Entropy of a five-colour vertex model on the square lattice

Each edge of the infinite square lattice has one of the colours a, b, c, d, e. Counting the distinct colours on its four edges, a vertex has Boltzmann weight 1 with two colours or three colours; and is otherwise forbidden. Bound κ = lim Z^(1/N), where Z sums these weights on a rectangle of N vertices, with the outgoing edges free. The entropy per vertex is ln κ.

Bounds are rounded outwards (lower ones down, upper ones up). Gaps and percentages come from the printed numbers.

Let λₙ and μₙ be the growth factors of Z per row on an open strip and on a cylinder, with rows of n vertices. Building Z column by column instead uses a matrix S that is symmetric, because the weights are mirror symmetric. Rayleigh's principle for S, with half of a strip as trial vector, gives κ^(n−m) ≥ λₙ/λₘ for even m < n, and tr Sⁿ gives κⁿ ≤ μₙ for even n (Calkin–Wilf).

Each growth factor is the top eigenvalue of a transfer matrix T, in which a row stands for the n edges that lead to the next. Rows equivalent under spatial symmetry or any permutation of the states form one class. Entry (i, j) sums the weights of all rows of class j that can follow one of class i. Rows that are forbidden, or that nothing can follow, are left out.

With no vertices a row is one free edge, so λ₀ = 5.
Strip of 1, on a alone: λ₁ = 100.
Strip of 2, on aa, ab: T = [424 1596; 399 1596], so λ₂ = 1010 + 130√58 ≈ 2000.1.
Cylinder of 2, joined both ways round, on aa, ab: T = [100 324; 81 318], so μ₂ = 209 + 25√61 ≈ 404.26.
Strip of 3, on aaa, aab, aba, abc: T = [1788 13496 6444 19032; 1687 13148 6380 19095; 1611 12760 6456 19008; 1586 12730 6336 19133] maps (2, 2, 2, 2) to (81520, 80620, 79670, 79570), so 79570/2 ≤ λ₃ ≤ 81520/2. Numerically, λ₃ ≈ 40002.
Cylinder of 3, on aaa, aab, abc: T = [372 4092 3768; 341 3928 3798; 314 3798 3810] maps (52, 51, 50) to (416436, 407960, 400526), so 407960/51 ≤ μ₃ ≤ 400526/50. Numerically, μ₃ ≈ 8004.9.

Each eigenvalue lies between a Rayleigh quotient and the largest ratio (Tv)ᵢ/vᵢ of a positive vector (Collatz–Wielandt), and what follows uses those enclosures unrounded, or the exact values. The table takes the best m, and gives the least gap so far in ln κ over the entropy, Δ ≈ 3.00 per vertex. The times at n = 3 and 5 include finding μₙ.
n | m | κ ≥ | κ ≤ | gap/Δ | time
1 | 0 | 20.0000 | – | – | <0.01 s
2 | 0 | 20.0002 | 20.1062 | 0.18% | <0.01 s
3 | 2 | 20.0005 | – | 0.18% | 0.02 s
4 | 2 | 20.00050 | 20.00065 | 0.00025% | 0.08 s
5 | 4 | 20.00050 | – | 0.00025% | 0.4 s
6 | 4 | 20.00050992 | 20.00051019 | 4.5×10⁻⁷% | 2 s
7 | 6 | 20.00050992 | – | 4.5×10⁻⁷% | 2 s
8 | 6 | 20.00050992731 | 20.00050992785 | 9.0×10⁻¹⁰% | 76 s

Altogether 2.995757769594 ≤ ln κ ≤ 2.995757769622. Averaging each vertex weight independently, like Pauling, gives κ ≈ 25 × 500/625 = 20.000, whose logarithm lies 0.00085% of Δ below the lower bound.